How many s, p, d and f electrons does Ho²⁷⁺ have?

Ho²⁷⁺ (zirconium-like holmium) has 40 electrons and a fixed nucleus, with H = Σᵢ(−½∇ᵢ² − 67/rᵢ) + W (continuum, nonrelativistic, atomic units), where W sums 1/rᵢⱼ over 780 pairs. Let n count the electrons with orbital angular momentum l. Bound ⟨n⟩ in an exact ground state, of energy E.

Bounds are rounded outwards (lower ones down, upper ones up). The gap and percentages come from the printed numbers.

The Hartree–Fock determinant [Kr] 4d⁴ ⁵D gives E ≤ −11718. So for any number t, a lower bound L on H + tn gives, in the ground state, t⟨n⟩ ≥ L − E ≥ L + 11718. Smearing the 40 electrons to Gaussians of width s lowers their repulsion, and their difference from a screening charge (charges q shaped like exp(−r²/a²)) has a positive Coulomb energy. Dropping that square gives Onsager's inequality W ≥ Σᵢu(rᵢ) − D, with u(r) = maxₛ[Σq erf(r/√(a² + s²))/r − 1/(√(2π)s)] and D = ΣΣqq′/√(π(a² + a′²)). That leaves independent electrons, whose lowest levels we add up. At t = 0, (q, a) = (1.7, 0.022), (6.1, 0.064), (17.1, 0.17), (15.1, 0.44) gives D ≤ 3106.70 (the unrounded sum of self-energies near 52.4, 232, 686, 207 and cross terms near 173, 191, 65.7, 648, 234, 618). At a few radii, with one term for each Gaussian and the smeared electron's self-energy last, adding the terms as rounded:

r | best s | u(r) | screened charge 67 − ru
0.01 | 0.015 | 69 + 104 + 113 + 39 − 27 = 298 | 64.0
0.02 | 0.017 | 59 + 101 + 112 + 39 − 23 = 288 | 61.2
0.05 | 0.026 | 32.7 + 84.7 + 109.1 + 38.5 − 15.3 = 249.7 | 54.5
0.1 | 0.041 | 17.0 + 57.2 + 99.4 + 37.9 − 9.7 = 201.8 | 46.8
0.2 | 0.069 | 8.5 + 30.4 + 75.0 + 35.8 − 5.8 = 143.9 | 38.2
0.5 | 0.18 | 3.40 + 12.20 + 34.05 + 26.07 − 2.22 = 73.50 | 30.3
1 | 0.40 | 1.70 + 6.10 + 17.08 + 14.84 − 1.00 = 38.72 | 28.3

Lower bounds on the filled levels of −½∇² − 67/r + u are 1s² −1961.23, 2s² −349.09, 2p⁶ −336.05, 3s² −105.65, 3p⁶ −99.59, 3d¹⁰ −88.07, 4s² −44.80, 4p⁶ −42.21, 4d⁴ −37.50, so E ≥ −8819.34 − 3106.70 ≥ −11927. That gap, 209 or 1.8% of the upper bound's size, gets divided by t, so t can't be small, while a large t distorts the atom.

The term tn shifts every level of one l by t, so t > 0 bounds the count from below and t < 0 from above. Each time the screening is refitted and the levels are refilled. An l that the determinant leaves empty is only lowered. The table has the best t of a round series, and, if that gives information, a smaller and a larger one.

l | t | L | count
s | 150 | −11175 | ≥ 3.6
s | 300 | −10575 | ≥ 3.8
s | 700 | −9738 | ≥ 2.8
s | −20 | −12100 | ≤ 19.1
s | −50 | −12518 | ≤ 16.0
s | −100 | −13420 | ≤ 17.1
p | 30 | −11538 | ≥ 6.0
p | 70 | −11062 | ≥ 9.3
p | 150 | −10579 | ≥ 7.5
p | −30 | −12542 | ≤ 27.5
p | −70 | −13502 | ≤ 25.5
p | −150 | −16041 | ≤ 28.9
d | 20 | −11703 | ≥ 0.7
d | 50 | −11403 | ≥ 6.3
d | 100 | −11286 | ≥ 4.3
d | −30 | −12511 | ≤ 26.5
d | −70 | −13391 | ≤ 23.9
d | −150 | −15656 | ≤ 26.3
f | −30 | −12172 | ≤ 15.2
f | −70 | −12678 | ≤ 13.8
f | −150 | −14735 | ≤ 20.2

With the p levels raised by 70, (q, a) = (1.9, 0.023), (6.2, 0.069), (13.6, 0.16), (18.3, 0.42) gives D ≤ 2992.24 and, per electron, the lower bounds 1s² −1967.64, 2s² −353.91, 2p⁶ −271.17, 3s² −108.35, 3d¹⁰ −91.30, 4s² −45.54, 4d¹⁰ −38.31, 4f⁶ −32.58, so H + tn ≥ −8069.48 − 2992.24 ≥ −11062. Compared with t = 0, the filling has 6 more in 4d and 6 more in 4f, with 6 fewer in 3p and 6 fewer in 4p. Hence the p count is ≥ (−11062 + 11718)/70 ≥ 9.3.

With the d levels raised by 50, (q, a) = (1.7, 0.022), (5.8, 0.063), (17, 0.17), (15.4, 0.42) gives D ≤ 3099.07 and, per electron, the lower bounds 1s² −1962.85, 2s² −349.89, 2p⁶ −337.05, 3s² −105.47, 3p⁶ −99.46, 4s² −44.67, 4p⁶ −42.09, 3d¹⁰ −38.03, 4f⁴ −31.48, so H + tn ≥ −8303.58 − 3099.07 ≥ −11403. Compared with t = 0, the filling has 4 more in 4f, with 4 fewer in 4d. Hence the d count is ≥ (−11403 + 11718)/50 ≥ 6.3.

With the f levels lowered by 70, (q, a) = (1.7, 0.022), (6.4, 0.065), (17.2, 0.19), (14.7, 0.42) gives D ≤ 3035.92 and, per electron, the lower bounds 1s² −1967.91, 2s² −353.60, 2p⁶ −341.07, 3s² −106.39, 4f¹⁴ −101.36, 3p⁶ −100.55, 3d⁸ −89.60, so H + tn ≥ −9641.36 − 3035.92 ≥ −12678. Compared with t = 0, the filling has 14 more in 4f, with 2 fewer in 3d, 2 fewer in 4s, 6 fewer in 4p and 4 fewer in 4d. Hence the f count is ≤ (−12678 + 11718)/(−70) ≤ 13.8.

Taking the best rows, and that each count lies between 0 and 40:

l | determinant | certified
s | 2 + 2 + 2 + 2 | 3.8 to 16.0
p | 6 + 6 + 6 | 9.3 to 25.5
d | 10 + 4 | 6.3 to 23.9
f | 0 | 0.0 to 13.8

The lower bounds account for 19.4 of the 40 electrons, or 49%. The table shows a positive mean count for s, p and d, and leaves that open for f.